Freezing one spin at a time: a lower bound for a 12-site piece of the triangular lattice in the attractive Hubbard model

The sites, with one orbital each, lie on a triangular grid:

   1   2   3   4   5   6
 7   8       9      10
  11  12

The 17 nearest-neighbour bonds are 1–2–3–4–5–6, 7–8, 11–12, 1–7, 1–8, 2–8, 3–9, 4–9, 5–10, 6–10, 7–11, 8–11 and 8–12. The Hamiltonian is H = −t Σ hᵢⱼ + U Σ nᵢ↑nᵢ↓, where hᵢⱼ = Σσ (c†ᵢσ cⱼσ + h.c.) hops along a bond. Here t = −1 and U = −2, so energies are in units of |t|.

We bound E₀, the lowest energy of this finite lattice model with 10 electrons, from below using only 12×12 matrices.

Bounds are rounded outwards (lower ones down, upper ones up), unless marked “about”. Gaps and percentages come from the printed numbers.

The one-electron levels are −2.028, −1.706, −1.543, −1.331, −1, −0.738, −0.423, 0.215, 1, 1.834, 2.453 and 3.267, so 10 free electrons close a shell below a gap of 0.262. Minimizing the one-body part and the interaction separately gives about −25.22. From above, the best determinant found gives −19.828 and a Lanczos vector of spin 0 over 627,264 determinants gives E₀ ≤ −20.578, a correlation energy of 0.750.

Every multiplet has a state with five electrons of each spin. Write H = H↑ + H↓, where H↑ has the up spins' one-body terms and half of the interaction. The down electrons don't move in H↑ (a Falicov–Kimball model), so its minimum is found by freezing them on five sites, lowering those by 1, and filling the lowest five levels. H↓ has the same minimum. There are 792 patterns, in 582 symmetry classes, and all were bounded in interval arithmetic in 0.03 s. These are the lowest eight and the highest two. A bond is cut if just one of its ends holds a frozen electron.

frozen on | equivalent patterns | bonds cut | moving electrons there | energy ≥
{5, 6, 8, 10, 11} | 1 | 7 | 3.18 | −10.5051
{3, 5, 6, 8, 11} | 2 | 12 | 3.32 | −10.5018
{3, 5, 6, 8, 10} | 1 | 9 | 3.20 | −10.5002
{3, 4, 6, 8, 11} | 2 | 12 | 3.33 | −10.4927
{3, 6, 8, 10, 11} | 1 | 11 | 3.22 | −10.4889
{1, 3, 5, 8, 11} | 1 | 13 | 3.53 | −10.4863
{3, 5, 6, 7, 8} | 2 | 12 | 3.32 | −10.4851
{3, 4, 6, 7, 8} | 2 | 12 | 3.33 | −10.4740
{1, 4, 5, 7, 12} | 1 | 10 | not unique | −9.7663
{2, 4, 5, 7, 12} | 1 | 12 | not unique | −9.7554

With {5, 6, 8, 10, 11} frozen, the filled levels are −2.460, −2.368, −2.142, −2 and −1.535, and the next is −0.877. Before rounding, the filled levels add up to the table's first energy, so E₀ ≥ 2×(−10.5051) = −21.0102. That closes 91% of the distance from −25.22 to the upper bound and leaves 58% of the correlation energy.

Nothing yet makes the frozen and the moving electrons share one density, as the two spins do at Sᶻ = 0 in any multiplet. Adding Σ wᵢ(nᵢ↑ − nᵢ↓) to H↑ and subtracting it from H↓ leaves H unchanged, and keeps the halves mirror images. A moving electron now pays wᵢ and a frozen one −wᵢ. The table gives mean densities per spin and site for the pattern above, each rounded on its own, and tuned values of w, with w₁ = 0.

equivalent sites | frozen | moving | trial state | w
1 | 0 | 0.29 | 0.37 | 0
2 | 0 | 0.36 | 0.38 | 0
3 | 0 | 0.35 | 0.41 | −0.08
4 | 0 | 0.19 | 0.38 | −0.05
5 | 1 | 0.59 | 0.44 | −0.07
6, 10 | 1 | 0.61 | 0.55 | −0.05
7 | 0 | 0.26 | 0.36 | 0.02
8 | 1 | 0.73 | 0.69 | −0.24
9 | 0 | 0.10 | 0.17 | 0.09
11 | 1 | 0.65 | 0.45 | −0.03
12 | 0 | 0.27 | 0.26 | 0.04

lowest patterns now | bonds cut | filled levels' sum ≥ | Σw over the pattern | energy ≥
{1, 3, 8, 9, 11} | 10 | −10.6498 | −0.26 | −10.3898
{2, 4, 6, 11, 12} | 11 | −10.4795 | −0.09 | −10.3895
{1, 4, 6, 11, 12} | 11 | −10.4786 | −0.09 | −10.3886
{2, 5, 6, 11, 12} | 9 | −10.4983 | −0.11 | −10.3883
{2, 6, 10, 11, 12} | 8 | −10.4779 | −0.09 | −10.3879
{3, 6, 7, 8, 10} | 11 | −10.7875 | −0.4 | −10.3875

So E₀ ≥ 2×(−10.3898) = −20.7796, and the gap shrinks by 53%, to 27% of the correlation energy. For other U and electron numbers N the same steps give:

U | N | a lowest pattern at w = 0 | bonds cut | E₀ ≥ | with tuned w | E₀ ≤ (determinant)
−4 | 10 | {1, 3, 5, 8, 11} | 13 | −28.554 | −28.032 | −26.261
0.5 | 10 | {3, 4, 7, 9, 12} | 7 | −14.435 | −14.208 | −14.111
2 | 10 | {2, 4, 9, 11, 12} | 9 | −12.731 | −12.306 | −11.102
4 | 10 | {2, 5, 6, 10, 12} | 6 | −11.541 | −11.035 | −8.246
8 | 10 | {2, 5, 6, 10, 12} | 6 | −10.574 | −9.957 | −6.431
16 | 10 | {5, 6, 10, 11, 12} | 4 | −9.960 | −9.297 | −5.812
−2 | 4 | {4, 8} | 8 | −9.311 | −9.123 | −8.637
−2 | 6 | {1, 4, 8} | 9 | −13.737 | −13.406 | −12.798
−2 | 8 | {3, 5, 8, 11} | 12 | −17.664 | −17.380 | −16.564
−2 | 12 | {1, 3, 5, 6, 8, 11} | 13 | −24.313 | −23.975 | −22.995
−2 | 14 | {1, 3, 6, 8, 9, 10, 11} | 12 | −27.133 | −26.740 | −26.013
−2 | 16 | {2, 4, 6, 7, 8, 9, 10, 12} | 12 | −28.758 | −28.546 | −27.864